Density-matrix bounds for isocyanic acid (HNCO) as the N–H bond stretches, (6e, 6o)

The model geometry is planar Cs, with these bond lengths in Å: C–N 1.21; C–O 1.16; N–H 0.99. Angles: N–C–O 180°, H–N–C 133°. From there N–H is set to r = 0.8, 0.99, 1.2, 1.4, 1.7, 2 and 2.5 Å, the pieces moving rigidly. At each point H is the Coulomb Hamiltonian of 6 electrons in the 6 natural orbitals of a ¹A′ CASSCF/cc-pVDZ solution, with 8 inner orbitals (7 a′, 1 a″) kept full. This finite model is defined by its integrals in double precision, and its lower bounds say nothing about the continuum.

Orbitals at 0.99 Å (Cs labels; main atomic weights):
1 (a′): σ(N–H); N 2p 43%, H 1s 33%
2 (a″): mixed π; O 2p 80%, N 2p 11%
3 (a′): mixed; O 2p 76%, C 2p 13%
4 (a′): in-plane π*(C–N, C–O); C 2p 52%, O 2p 19%, non-valence 16%
5 (a″): π*(C–N, C–O); C 2p 47%, N 2p 17%, non-valence 21%
6 (a′): σ*(N–H); H 1s 58%, N 2p 22%

E(r) is H's lowest singlet eigenvalue, in millihartree (mEh) from −167.774 hartree. The correlation energy will mean its depth below the restricted Hartree–Fock solution of H that is reached from Φ, the closed-shell determinant of these orbitals with most weight in that state. How do the lower bounds hold up along this path, and do MP2 or coupled cluster fall below them?

Energy bounds are rounded outwards (lower ones down, upper ones up), and MP2, CCSD and CCSD(T) energies towards E. The bounds' gaps, and the percentages that follow, come from the printed numbers.

⟨H⟩ is linear in the one- and two-electron density matrices (the moments), so its minimum under conditions that every state obeys is a lower bound, here certified in interval arithmetic. The minimizing moments are called the optimum. With annihilators a, occupations n = a†a and their total N, ⟨B†B⟩ ≥ 0 for any linear combination B of monomials aa (D), a†a† (Q) or a†a (G). For aaa (T1) or a†aa (T2), the three-electron terms cancel in ⟨B†B + BB†⟩ ≥ 0. The moments are spin-invariant, and obey the sum rules ⟨X(N − 6)⟩ = ⟨XS_z⟩ = 0 for X = 1 or a†a.

Full CI gives the trial state Ψ (¹A′), which is numerically exact, so the gaps below are the lower bounds' own slack.
r | natural occupations | weight of Φ | correlation energy | E ≤
0.8 Å | 1.99 1.97 1.96 0.04 0.03 0.01 | 0.96 | 76.5 | −18.876
0.99 Å | 1.99 1.97 1.96 0.04 0.03 0.01 | 0.96 | 81.0 | −80.949
1.2 Å | 1.97 1.97 1.96 0.04 0.03 0.03 | 0.95 | 87.7 | −59.289
1.4 Å | 1.97 1.96 1.94 0.06 0.04 0.03 | 0.94 | 96.5 | −17.726
1.7 Å | 1.97 1.96 1.83 0.18 0.04 0.03 | 0.88 | 119 | 36.086
2 Å | 1.97 1.95 1.58 0.43 0.04 0.03 | 0.76 | 157 | 61.334
2.5 Å | 1.97 1.95 1.25 0.75 0.04 0.03 | 0.60 | 216 | 69.268

Lower bounds, with each gap as a share of the correlation energy:
r | DQ | DQG | DQG+T1 | DQG+T1+T2
0.8 Å | −206.7 (246%) | −20.96 (2.7%) | −20.090 (1.6%) | −19.225 (0.46%)
0.99 Å | −278.5 (244%) | −83.37 (3.0%) | −82.202 (1.5%) | −81.301 (0.43%)
1.2 Å | −276 (247%) | −62.33 (3.5%) | −60.625 (1.5%) | −59.649 (0.41%)
1.4 Å | −263 (254%) | −21.78 (4.2%) | −19.196 (1.5%) | −18.100 (0.39%)
1.7 Å | −277 (263%) | 29.86 (5.2%) | 34.265 (1.5%) | 35.660 (0.36%)
2 Å | −294 (226%) | 53.92 (4.7%) | 59.19 (1.4%) | 60.846 (0.31%)
2.5 Å | −286 (164%) | 61.61 (3.5%) | 67.03 (1.0%) | 68.757 (0.24%)
mean seconds | 0.09 | 0.2 | 0.3 | 1.1

Next is the DQG optimum, uncertified. An eigenvalue is the least value of a condition's mean square over B with coefficients of norm 1 (– if above −10⁻⁵).
r | DQG gap | largest difference from Ψ's occupations | T1 eigenvalue | T2 eigenvalue | gap closed by T1
0.8 Å | 2.084 | 0.0025 | −0.0020 | −0.0029 | 42%
0.99 Å | 2.421 | 0.0026 | −0.0024 | −0.0040 | 48%
1.2 Å | 3.041 | 0.0032 | −0.0031 | −0.0049 | 56%
1.4 Å | 4.054 | 0.0041 | −0.0049 | −0.0077 | 64%
1.7 Å | 6.226 | 0.0061 | −0.0081 | −0.012 | 71%
2 Å | 7.414 | 0.0073 | −0.0097 | −0.015 | 71%
2.5 Å | 7.658 | 0.0089 | −0.011 | −0.017 | 71%

At 0.99 Å, Ψ has the leading weights |222000⟩ 0.958, |211110⟩ 0.015, |220200⟩ 0.010 (digits are occupations of that point's natural orbitals, in order). The DQG optimum violates T1, for example on orbitals 1 [σ(N–H)], 4 [in-plane π*(C–N, C–O)] and 6 [σ*(N–H)]. For B = a₆↑a₄↑a₁↓ (braces are anticommutators), {B†, B} = n₁↓n₄↑n₆↑ + (1−n₁↓)(1−n₄↑)(1−n₆↑) = 1 − n₁↓ − n₄↑ − n₆↑ + n₁↓n₄↑ + n₁↓n₆↑ + n₄↑n₆↑ has the mean 0.0002 in Ψ, but −0.0009 in that optimum. Alone, this inequality gives E ≥ −83.33, closing 1.7% of the gap.

That optimum also violates T2, for example on orbitals 1 [σ(N–H)], 3 [mixed] and 6 [σ*(N–H)]. For B = a†₃↓a₆↓a₁↑, {B†, B} = n₁↑(1−n₃↓)n₆↓ + (1−n₁↑)n₃↓(1−n₆↓) = n₃↓ − n₁↑n₃↓ + n₁↑n₆↓ − n₃↓n₆↓ has the mean 0.0004 in Ψ, but −0.0006 in that optimum. Alone, this inequality gives E ≥ −83.35, closing 0.8% of the gap.

At 2.5 Å, where the DQG gap is largest in mEh, Ψ has the leading weights |222000⟩ 0.597, |220200⟩ 0.356, |211110⟩ 0.010. The DQG optimum violates T2, for example on orbitals 2 [in-plane π(C–O)], 5 [in-plane π*(C–N, C–O)] and 6 [π*(C–N, C–O)]. Take B₁ = a†₆↓a₅↑a₂↓ and B₂ = a†₆↑a₅↑a₂↑.
rounded mean of | Ψ | DQG
{B₁†, B₁} = n₂↓n₅↑(1−n₆↓) + (1−n₂↓)(1−n₅↑)n₆↓ = n₆↓ + n₂↓n₅↑ − n₂↓n₆↓ − n₅↑n₆↓ | 0.0071 | 0.0002
{B₂†, B₂} = n₂↑n₅↑(1−n₆↑) + (1−n₂↑)(1−n₅↑)n₆↑ | 0.0065 | −0.0006
{B₁†, B₂} = −[n₅↑ + (1−n₅↑)]a†₂↓a†₆↑a₆↓a₂↑ = −a†₂↓a†₆↑a₆↓a₂↑ | −0.0014 | −0.0037
The last column's −0.0006 for B₂ is already impossible, and the cross term makes it worse. For B = B₁ + B₂, ⟨B†B + BB†⟩ = 0.0002 − 0.0006 − 2×0.0037 = −0.0078, against 0.0108 in Ψ. Alone, this 2×2 block gives E ≥ 61.80, closing 2.5% of the gap.

That optimum also violates T1, for example on orbitals 1 [π on O], 2 [in-plane π(C–O)] and 5 [in-plane π*(C–N, C–O)]. Take B₁ = a₅↑a₂↑a₁↓ and B₂ = a₅↓a₂↑a₁↑.
rounded mean of | Ψ | DQG
{B₁†, B₁} = n₁↓n₂↑n₅↑ + (1−n₁↓)(1−n₂↑)(1−n₅↑) = 1 − n₁↓ − n₂↑ − n₅↑ + n₁↓n₂↑ + n₁↓n₅↑ + n₂↑n₅↑ | 0.0065 | 0.0002
{B₂†, B₂} = n₁↑n₂↑n₅↓ + (1−n₁↑)(1−n₂↑)(1−n₅↓) | 0.0068 | −0.0003
{B₁†, B₂} = [n₂↑ + (1−n₂↑)]a†₁↓a†₅↑a₅↓a₁↑ = a†₁↓a†₅↑a₅↓a₁↑ | 0.0012 | 0.0038
The last column's −0.0003 for B₂ is already impossible, and the cross term makes it worse. For B = B₁ − B₂, ⟨B†B + BB†⟩ = 0.0002 − 0.0003 − 2×0.0038 = −0.0077, against 0.0109 in Ψ. Alone, this 2×2 block gives E ≥ 61.74, closing 1.7% of the gap.

MP2, CCSD (iterated from the CISD amplitudes) and CCSD(T) are floating-point values for the same H, on the restricted Hartree–Fock solution that Φ relaxes to. A value below a lower bound is marked with the first rung that shows it. A ? means that the printed bounds do not decide. Unmarked values lie above E.
r | HOMO–LUMO gap (hartree) | MP2 | CCSD | CCSD(T)
0.8 Å | 1.01 | −8.5 | −17.98 | −18.58
0.99 Å | 0.99 | −68.7 | −80.02 | −80.65
1.2 Å | 0.90 | −44.0 | −58.26 | −58.97
1.4 Å | 0.75 | 2.0 | −16.47 | −17.37
1.7 Å | 0.51 | 68.7 | 38.3 | 36.47
2 Å | 0.35 | 116.6 | 65.7 | 61.00 ?
2.5 Å | 0.24 | 149.3 | 76.4 | 65.5 < DQG+T1
CCSD(T) is below this H's exact energy at 2.5 Å, by at least 68.757 − 65.5 = 3.257 mEh (1.5% of the correlation energy).

One point's lower bound and another's upper bound enclose E(2.5 Å) − E(0.99 Å), which the trial energies put at 150.217.
conditions | at least | at most | width over that
DQG | 61.61 − (−80.949) = 142.559 | 69.268 − (−83.37) = 152.638 | 6.7%
DQG+T1 | 67.03 − (−80.949) = 147.979 | 69.268 − (−82.202) = 151.47 | 2.3%
DQG+T1+T2 | 68.757 − (−80.949) = 149.706 | 69.268 − (−81.301) = 150.569 | 0.57%
DQG proves that 0.99 Å is the lowest of these points in this orbital space, whereas DQ cannot rule out 0.8 Å, 1.2 Å, 1.4 Å, 1.7 Å, 2 Å or 2.5 Å.